A ring of 20 squares around 1/2 of a flux quantum

· A B C D · ·
· E ○ F G H ·
I J ○ ○ K L M
N O P Q R S T

A flux f = 1/2 threads the hole ○, and the lettered unit squares are field-free, with Neumann walls. Bound the lowest eigenvalue λ₁ of the continuum magnetic Laplacian.

Bounds, including those on the difference between two levels, are rounded outwards (lower ones down, upper ones up). Gaps and that difference come from the printed bounds.

For an upper bound, let ψ have constant modulus, and let its phase change only across the strips from the hole to the outside: B, E, P and Q of length 1; CF and IJ of length 2; FGH and KLM of length 3. They cross at right angles in F, and add like resistors, to Σ1/length = 17/3, so λ₁ ≤ π²/(20×17/3) ≤ 0.0871.

From below, split ψ into its means on the squares and a remainder, which costs at least π². That gives 1/λ₁ ≤ 1/a + 1/π², where a is the lowest level of the squares' graph Laplacian, with the phase π on OP. Less 0.0364, that matrix has these Gaussian pivots:

square | neighbours | diagonal | pivot
A | B E | 1.9636 | 1.964
B | A C | 1.9636 | 1.454
C | B D F | 2.9636 | 2.276
D | C G | 1.9636 | 1.524
E | A J | 1.9636 | 1.207
F | C G | 1.9636 | 1.365
G | D F H K | 3.9636 | 2.052
H | G L | 1.9636 | 1.476
I | J N | 1.9636 | 1.964
J | E I O | 2.9636 | 1.568
K | G L R | 2.9636 | 2.300
L | H K M S | 3.9636 | 2.504
M | L T | 1.9636 | 1.564
N | I O | 1.9636 | 1.286
O | J N P | 2.9636 | 0.941
P | O Q | 1.9636 | 0.901
Q | P R | 1.9636 | 0.853
R | K Q S | 2.9636 | 1.451
S | L R T | 2.9636 | 1.416
T | M S | 1.9636 | 0.00043

All 20 are positive, so a > 0.0364 and λ₁ ≥ 0.0362. On Crouzeix–Raviart triangles of diameter h:

h | edges | Liu's bound | linear Ritz | gap/Ritz | time
1 | 135 | 0.0395 | 0.0484 | 18% | 10 ms
1/2 | 510 | 0.0418 | 0.0453 | 7.7% | 20 ms
1/4 | 1980 | 0.0427 | 0.0442 | 3.4% | 40 ms
1/8 | 7800 | 0.04318 | 0.04374 | 1.3% | 0.2 s

Given Liu's bound on a higher level, Lehmann–Goerisch with quartic elements encloses two.

f | graph bound | given | λ₁ | λ₂ | strips' bound
1/12 | 0.00135 | λ₃ ≥ 0.342 | 0.001628 to 0.001629 | 0.1559 to 0.1560 | π²/4080 ≤ 0.00242
1/6 | 0.00539 | λ₃ ≥ 0.356 | 0.006462 to 0.006464 | 0.1419 to 0.1420 | π²/1020 ≤ 0.00968
1/4 | 0.0118 | λ₃ ≥ 0.373 | 0.01433 to 0.01434 | 0.1234 to 0.1235 | 3π²/1360 ≤ 0.0218
1/3 | 0.0206 | λ₃ ≥ 0.39 | 0.02479 to 0.02480 | 0.1036 to 0.1037 | π²/255 ≤ 0.0388
5/12 | 0.0304 | λ₃ ≥ 0.401 | 0.03650 to 0.03651 | 0.08574 to 0.08576 | 5π²/816 ≤ 0.0605
1/2 | 0.0362 | λ₃ ≥ 0.405 | 0.04345 to 0.04346 | 0.07666 to 0.07667 | 3π²/340 ≤ 0.0871

At f = 1/2 they avoid crossing by 0.0332 to 0.0333, and the lower quartic state has these probabilities, in percent and uncertified:

  · 1.3 3.1 5.6 7.0   ·   ·
  · 0.3   ○ 6.6 7.7 8.6   ·
0.2 0.1   ○   ○ 7.8 8.8 9.6
0.3 0.7 2.1 4.6 7.2 8.8 9.6